The minimal polynomial of eight Majorana fermions with six couplings

The γᵢ are Hermitian, with γᵢγⱼ + γⱼγᵢ = 2δᵢⱼ, and act on 16 states, of both fermion parities. A string is a Hermitian product such as iγ₁γ₂, and squares to 1. Without writing a matrix, find the lowest eigenvalue E₀ of
  (a) H = 4iγ₂γ₄ + 2γ₁γ₂γ₅γ₇ − γ₁γ₃γ₄γ₇ − γ₁γ₅γ₆γ₇ + 2γ₃γ₄γ₇γ₈ − 3γ₅γ₆γ₇γ₈
  (b) H = iγ₂γ₄ − 4γ₁γ₂γ₅γ₇ + 4γ₁γ₃γ₄γ₇ + 2γ₁γ₅γ₆γ₇ − 2γ₃γ₄γ₇γ₈ + γ₅γ₆γ₇γ₈
  (c) H = iγ₂γ₄ + γ₁γ₂γ₅γ₇ − γ₁γ₃γ₄γ₇ − γ₁γ₅γ₆γ₇ − γ₃γ₄γ₇γ₈ − γ₅γ₆γ₇γ₈

Bounds are rounded outwards (lower ones down, upper ones up). Percentages come from the rounded numbers as printed, and are rounded up.

(a) In H², only commuting pairs leave cross terms:
  2(4iγ₂γ₄)(−γ₁γ₅γ₆γ₇) = −8iγ₁γ₂γ₄γ₅γ₆γ₇
  2(4iγ₂γ₄)(−3γ₅γ₆γ₇γ₈) = −24iγ₂γ₄γ₅γ₆γ₇γ₈
  2(2γ₁γ₂γ₅γ₇)(−γ₁γ₃γ₄γ₇) = 4γ₂γ₃γ₄γ₅
  2(2γ₁γ₂γ₅γ₇)(−3γ₅γ₆γ₇γ₈) = −12γ₁γ₂γ₆γ₈
  2(−γ₁γ₃γ₄γ₇)(−γ₁γ₅γ₆γ₇) = −2γ₃γ₄γ₅γ₆
  2(2γ₃γ₄γ₇γ₈)(−3γ₅γ₆γ₇γ₈) = 12γ₃γ₄γ₅γ₆
Multiplying on,
  H² = 35 − 8iγ₁γ₂γ₄γ₅γ₆γ₇ − 24iγ₂γ₄γ₅γ₆γ₇γ₈ + 4γ₂γ₃γ₄γ₅ − 12γ₁γ₂γ₆γ₈ + 10γ₃γ₄γ₅γ₆
  H³ = 220iγ₂γ₄ + 110γ₁γ₂γ₅γ₇ − 33γ₁γ₃γ₄γ₇ − 57γ₁γ₅γ₆γ₇ + 100γ₃γ₄γ₇γ₈ − 245γ₅γ₆γ₇γ₈ + 16iγ₄γ₆ + 40iγ₁γ₂γ₃γ₅γ₆γ₈ + 16iγ₃γ₅ − 20γ₂γ₅γ₇γ₈
  H⁴ = 2125 − 560iγ₁γ₂γ₄γ₅γ₆γ₇ − 1680iγ₂γ₄γ₅γ₆γ₇γ₈ + 280γ₂γ₃γ₄γ₅ − 840γ₁γ₂γ₆γ₈ + 700γ₃γ₄γ₅γ₆

Try H⁴ = a + bH + cH² + dH³. Four of the coefficients require
  iγ₁γ₂γ₄γ₅γ₆γ₇: −8c = −560
  iγ₄γ₆: 16d = 0
  constant: a + 35c = 2125
  iγ₂γ₄: 4b + 220d = 0
The only solution is a = −325, b = 0, c = 70, d = 0, and it fits every string. No lower degree works, so the eigenvalues are exactly the roots of x⁴ − 70x² + 325 = (x² − 65)(x² − 5). The factor x² − 65 first vanishes at −√65 ≈ −8.06 and x² − 5 first vanishes at −√5 ≈ −2.24. The lowest root is −√65 ≈ −8.0623.

Dividing out that root leaves q(x) = x³ − √65 x² − 5x + 5√65, with q(E₀) = −120√65, and the projector on the lowest level is
  q(H)/q(E₀) = (1/4)[1 − (4i√65/39)γ₂γ₄ − (2√65/39)γ₁γ₂γ₅γ₇ + (14√65/975)γ₁γ₃γ₄γ₇ + (2√65/75)γ₁γ₅γ₆γ₇ − (3√65/65)γ₃γ₄γ₇γ₈ + (23√65/195)γ₅γ₆γ₇γ₈ − (4i/15)γ₁γ₂γ₄γ₅γ₆γ₇ − (4i/5)γ₂γ₄γ₅γ₆γ₇γ₈ + (2/15)γ₂γ₃γ₄γ₅ − (2/5)γ₁γ₂γ₆γ₈ + (1/3)γ₃γ₄γ₅γ₆ − (8i√65/975)γ₄γ₆ − (4i√65/195)γ₁γ₂γ₃γ₅γ₆γ₈ − (8i√65/975)γ₃γ₅ + (2√65/195)γ₂γ₅γ₇γ₈].
Its trace is 16·(1/4) = 4, the number of ground states, and each coefficient in the bracket is that string's mean over them. As a check, ⟨H⟩ = 4·(−4√65/39) + 2·(−2√65/39) − 14√65/975 − 2√65/75 + 2·(−3√65/65) − 3·(23√65/195) = −√65.

(b) The cross terms are
  2(iγ₂γ₄)(2γ₁γ₅γ₆γ₇) = 4iγ₁γ₂γ₄γ₅γ₆γ₇
  2(iγ₂γ₄)(γ₅γ₆γ₇γ₈) = 2iγ₂γ₄γ₅γ₆γ₇γ₈
  2(−4γ₁γ₂γ₅γ₇)(4γ₁γ₃γ₄γ₇) = 32γ₂γ₃γ₄γ₅
  2(−4γ₁γ₂γ₅γ₇)(γ₅γ₆γ₇γ₈) = −8γ₁γ₂γ₆γ₈
  2(4γ₁γ₃γ₄γ₇)(2γ₁γ₅γ₆γ₇) = −16γ₃γ₄γ₅γ₆
  2(−2γ₃γ₄γ₇γ₈)(γ₅γ₆γ₇γ₈) = 4γ₃γ₄γ₅γ₆
Multiplying on,
  H² = 42 + 4iγ₁γ₂γ₄γ₅γ₆γ₇ + 2iγ₂γ₄γ₅γ₆γ₇γ₈ + 32γ₂γ₃γ₄γ₅ − 8γ₁γ₂γ₆γ₈ − 12γ₃γ₄γ₅γ₆
  H³ = 52iγ₂γ₄ − 304γ₁γ₂γ₅γ₇ + 320γ₁γ₃γ₄γ₇ + 136γ₁γ₅γ₆γ₇ − 72γ₃γ₄γ₇γ₈ + 52γ₅γ₆γ₇γ₈ + 16iγ₄γ₆ + 16iγ₁γ₂γ₃γ₅γ₆γ₈ + 32iγ₃γ₅ + 80γ₂γ₅γ₇γ₈
  H⁴ = 3016 + 336iγ₁γ₂γ₄γ₅γ₆γ₇ + 168iγ₂γ₄γ₅γ₆γ₇γ₈ + 2688γ₂γ₃γ₄γ₅ − 672γ₁γ₂γ₆γ₈ − 1008γ₃γ₄γ₅γ₆

Try H⁴ = a + bH + cH² + dH³. Four of the coefficients require
  iγ₁γ₂γ₄γ₅γ₆γ₇: 4c = 336
  iγ₄γ₆: 16d = 0
  constant: a + 42c = 3016
  iγ₂γ₄: b + 52d = 0
The only solution is a = −512, b = 0, c = 84, d = 0, which fits every string and gives x⁴ − 84x² + 512. The largest x² is 42 + 2√313 ≈ 77.3836, so E₀ = −√(42 + 2√313).

For comparison, start from the uniform mixture with γ₁γ₃γ₄γ₇ = −1, γ₁γ₂γ₅γ₇ = 1. With c = cos θ and s = sin θ, U = exp(iθG/2) has U†PU = cP + i·sPG if P anticommutes with G. Apply U in turn for
  G = iγ₂γ₆, c₁ = 15/17, s₁ = 8/17
  G = iγ₁γ₂γ₃γ₄γ₅γ₈, c₂ = 40/41, s₂ = 9/41
Only products of the fixed strings have nonzero means in the starting state, so ⟨iγ₂γ₄⟩ = ⟨γ₅γ₆γ₇γ₈⟩ = 0, ⟨γ₁γ₂γ₅γ₇⟩ = c₁c₂ = 600/697, ⟨γ₁γ₃γ₄γ₇⟩ = −c₂ = −40/41, ⟨γ₁γ₅γ₆γ₇⟩ = −s₁ = −8/17, ⟨γ₃γ₄γ₇γ₈⟩ = c₁s₂ = 135/697. This gives ⟨H⟩ = −4·(600/697) + 4·(−40/41) + 2·(−8/17) − 2·(135/697) = −6046/697 ≤ −8.6743. So −8.7968 ≤ E₀ ≤ −8.7967, and that state misses at most 1.4% of E₀.

(c) The cross terms are
  2(iγ₂γ₄)(−γ₁γ₅γ₆γ₇) = −2iγ₁γ₂γ₄γ₅γ₆γ₇
  2(iγ₂γ₄)(−γ₅γ₆γ₇γ₈) = −2iγ₂γ₄γ₅γ₆γ₇γ₈
  2(γ₁γ₂γ₅γ₇)(−γ₁γ₃γ₄γ₇) = 2γ₂γ₃γ₄γ₅
  2(γ₁γ₂γ₅γ₇)(−γ₅γ₆γ₇γ₈) = −2γ₁γ₂γ₆γ₈
  2(−γ₁γ₃γ₄γ₇)(−γ₁γ₅γ₆γ₇) = −2γ₃γ₄γ₅γ₆
  2(−γ₃γ₄γ₇γ₈)(−γ₅γ₆γ₇γ₈) = −2γ₃γ₄γ₅γ₆
Multiplying on,
  H² = 6 − 2iγ₁γ₂γ₄γ₅γ₆γ₇ − 2iγ₂γ₄γ₅γ₆γ₇γ₈ + 2γ₂γ₃γ₄γ₅ − 2γ₁γ₂γ₆γ₈ − 4γ₃γ₄γ₅γ₆
  H³ = 10iγ₂γ₄ + 10γ₁γ₂γ₅γ₇ − 12γ₁γ₃γ₄γ₇ − 12γ₁γ₅γ₆γ₇ − 10γ₃γ₄γ₇γ₈ − 14γ₅γ₆γ₇γ₈ + 2iγ₄γ₆ + 2iγ₃γ₅
  H⁴ = 68 − 24iγ₁γ₂γ₄γ₅γ₆γ₇ − 24iγ₂γ₄γ₅γ₆γ₇γ₈ + 24γ₂γ₃γ₄γ₅ − 24γ₁γ₂γ₆γ₈ − 48γ₃γ₄γ₅γ₆

Try H⁴ = a + bH + cH² + dH³. Four of the coefficients require
  iγ₁γ₂γ₄γ₅γ₆γ₇: −2c = −24
  iγ₄γ₆: 2d = 0
  constant: a + 6c = 68
  iγ₂γ₄: b + 10d = 0
The only solution is a = −4, b = 0, c = 12, d = 0, which fits every string and gives x⁴ − 12x² + 4 = (x² − 4x + 2)(x² + 4x + 2). The factor x² + 4x + 2 first vanishes at −2 − √2 ≈ −3.41 and x² − 4x + 2 first vanishes at 2 − √2 ≈ 0.59. The lowest root is −2 − √2 ≈ −3.4142.

Now q(x) = x³ + (−2 − √2)x² + (−6 + 4√2)x + 4 − 2√2, with q(E₀) = −32 − 32√2, and
  q(H)/q(E₀) = (1/4)[1 − (i/2)γ₂γ₄ − (1/2)γ₁γ₂γ₅γ₇ + (1/4 + √2/4)γ₁γ₃γ₄γ₇ + (1/4 + √2/4)γ₁γ₅γ₆γ₇ + (1/2)γ₃γ₄γ₇γ₈ + (√2/2)γ₅γ₆γ₇γ₈ − (i√2/4)γ₁γ₂γ₄γ₅γ₆γ₇ − (i√2/4)γ₂γ₄γ₅γ₆γ₇γ₈ + (√2/4)γ₂γ₃γ₄γ₅ − (√2/4)γ₁γ₂γ₆γ₈ − (√2/2)γ₃γ₄γ₅γ₆ + (i/4 − i√2/4)γ₄γ₆ + (i/4 − i√2/4)γ₃γ₅].
Its trace is 16·(1/4) = 4. As a check, ⟨H⟩ = −1/2 − 1/2 − 1/4 − √2/4 − 1/4 − √2/4 − 1/2 − √2/2 = −2 − √2.